Pairing of 34 active neutrons in the orbits below ²⁰⁸Pb: quasi-spin bounds

Above a frozen core, the model keeps six levels (h9/2, f7/2, i13/2, p3/2, f5/2, p1/2) at ε = 0, 1.1, 1.8, 2.5, 2.8, 3.4 MeV, with room for Ω = 5, 4, 7, 2, 3, 1 time-reversed pairs. All 34 neutrons are paired (seniority 0). With p_j pairs in level j, and S₊ = Σ S_j₊ creating a pair in any state,
H = 2.2 p₂ + 3.6 p₃ + 5 p₄ + 5.6 p₅ + 6.8 p₆ − G S₊S₋, G = 0.25 MeV.
Bound the lowest energy E in this sector.

Bounds are rounded outwards (lower ones down, upper ones up), and the terms that go into them to the safe side. Gaps come from the printed numbers, unless stated otherwise.

The levels are quasi-spins 5/2, 2, 7/2, 1, 3/2, 1/2, with S_j₊S_j₋ = p_j(Ω_j − p_j + 1). The Fermi sea p = (5, 4, 7, 1, 0, 0) gives E ≤ 39 − 0.25·(5·1 + 4·1 + 7·1 + 1·2) = 34.5. The total quasi-spin is ≤ 11, so its Casimir gives S₊S₋ ≤ 17·6 = 102 and E ≥ 39 − 0.25·102 = 13.5. The state φ that attains 102 fills each level to 17/22, and has energy (17/22)·67.6 − 25.5 ≤ 26.74.

Schur complement. The state φ draws 17 of 22 places without replacement, so its energy variance is (17·5/21)·[300.4/22 − (67.6/22)²] ≤ 17.053. Orthogonal to φ the quasi-spin is ≤ 10, so S₊S₋ ≤ 16·5 and H ≥ 39 − 0.25·80 = 19. With φ's energy rounded down, the lower root of (26.736 − E)(19 − E) = 17.053 gives E ≥ 17.20.

Hole pairs as bosons. The full levels have Σ 2ε_jΩ_j = 67.6, and S₊S₋ = S₋S₊ + 12. Since Ω_j − p_j ≥ S_j₋S_j₊/Ω_j, Cauchy–Schwarz shows that each of the 5 missing pairs takes away at most z, for any z > 6.8 with G Σ Ω_j/(z − 2ε_j) ≤ 1. At z = 9.306 that sum is 0.25·(5/9.306 + 4/7.106 + 7/5.706 + 2/4.306 + 3/3.706 + 1/2.506) < 1, so E ≥ 67.6 − 3 − 5·9.306 ≥ 18.07.

Two-level pieces. Write H as a sum of five pieces, each with one step of the spectrum and a share of G, so that E is at least the sum of their minima. With q pairs above level k, a piece is tridiagonal in q, for two quasi-spins that Perron–Frobenius makes maximal.
k | piece | quasi-spins | q | lowest ≥
1 | 2.2 q − 0.0475 S₊S₋ | 5/2, 17/2 | 12 to 17 | 22.447
2 | 1.4 q − 0.0625 S₊S₋ | 9/2, 13/2 | 8 to 13 | 6.540
3 | 1.4 q − 0.085 S₊S₋ | 8, 3 | 1 to 6 | −3.170
4 | 0.6 q − 0.035 S₊S₋ | 9, 2 | 0 to 4 | −2.077
5 | 1.2 q − 0.02 S₊S₋ | 21/2, 1/2 | 0 to 1 | −1.735
Piece 1 has diagonal (22.7425, 25.1325, 27.7125, 30.4825, 33.4425, 36.5925) and off-diagonal −0.0475·(√325, √448, √405, 16, √85). Shifted by −22.447, its pivots are 0.296, 0.204, 0.311, 5.10, 10.9, 14 > 0.
Piece 4 has diagonal (−1.19, −1.22, −1.11, −0.86, −0.47) and off-diagonal −0.035·(√136, √288, √360, √280). Shifted by 2.077, its pivots are 0.887, 0.669, 0.440, 0.214, 0.0060 > 0.
Piece 5 has diagonal (−1.7, −0.74) and off-diagonal −0.02·(√85). Shifted by 1.735, its pivots are 0.0350, 0.024 > 0.
Summing all five, E ≥ 22.00.

Barta. No off-diagonal element of H is positive, so E is at least the least local energy Hψ/ψ of any ψ > 0. With the amplitude Π x_j^p_j on each placement of the 17 pairs, Hψ/ψ = Σ 2ε_j p_j − G[17 + (Σ p_j/x_j)(Σ (Ω_j − p_j) x_j)]. For x = 1, 0.764, 0.612, 0.453, 0.385, 0.315, the five lowest of the 169 fillings p and the highest are
(5, 4, 2, 2, 3, 1): 49.6 − 0.25·(17 + 28.886·3.06) ≥ 23.25
(5, 4, 3, 2, 3, 0): 46.4 − 0.25·(17 + 27.345·2.763) ≥ 23.26
(5, 4, 7, 0, 1, 0): 39.6 − 0.25·(17 + 24.271·1.991) ≥ 23.26
(5, 4, 7, 1, 0, 0): 39 − 0.25·(17 + 23.882·1.923) ≥ 23.26
(5, 0, 6, 2, 3, 1): 55.2 − 0.25·(17 + 30.186·3.668) ≥ 23.26
(3, 4, 7, 2, 0, 1): 50.8 − 0.25·(17 + 27.264·3.155) ≥ 25.04
So E ≥ 23.25.

The projected BCS state (S₁₊ + 0.73 S₂₊ + 0.57 S₃₊ + 0.43 S₄₊ + 0.37 S₅₊ + 0.28 S₆₊)¹⁷|0⟩/17! has a squared norm of about 0.00258, the t¹⁷ coefficient of (1 + t)⁵ (1 + 0.5329 t)⁴ (1 + 0.3249 t)⁷ (1 + 0.1849 t)² (1 + 0.1369 t)³ (1 + 0.0784 t). It has ⟨p⟩ ≈ 4.60, 3.42, 5.46, 1.32, 1.76, 0.437 and, from unrounded values, Σ 2ε_j⟨p_j⟩ ≤ 46.62762 and ⟨S₊S₋⟩ ≥ 91.20741, so E ≤ 46.62762 − 0.25·91.20741 ≤ 23.8258. Barta's least and greatest local energies Hψ/ψ for a converged ψ > 0 (169 components, 30 ms) give 23.8229 ≤ E ≤ 23.8230, with ⟨p⟩ ≈ 4.59, 3.42, 5.46, 1.31, 1.76, 0.442. That upper bound is a gain of 10.677 MeV on the sea, of which this projected state misses 0.026%.

The column G = 0.25 gives the gap from each lower bound above to 23.8230, as a share of that gain. The other two use their own gains, and retuned, unrounded bounds.
method | G = 0.0625 | G = 0.25 | G = 1 | time
Casimir | 1336% | 97% | 17% | <1 ms
Schur | 1315% | 62% | 1.2% | <1 ms
bosons | 238% | 54% | 12% | 0.2 s
two-level pieces | 207% | 17% | 0.83% | 90 ms
Barta | 133% | 5.4% | 0.23% | 60 ms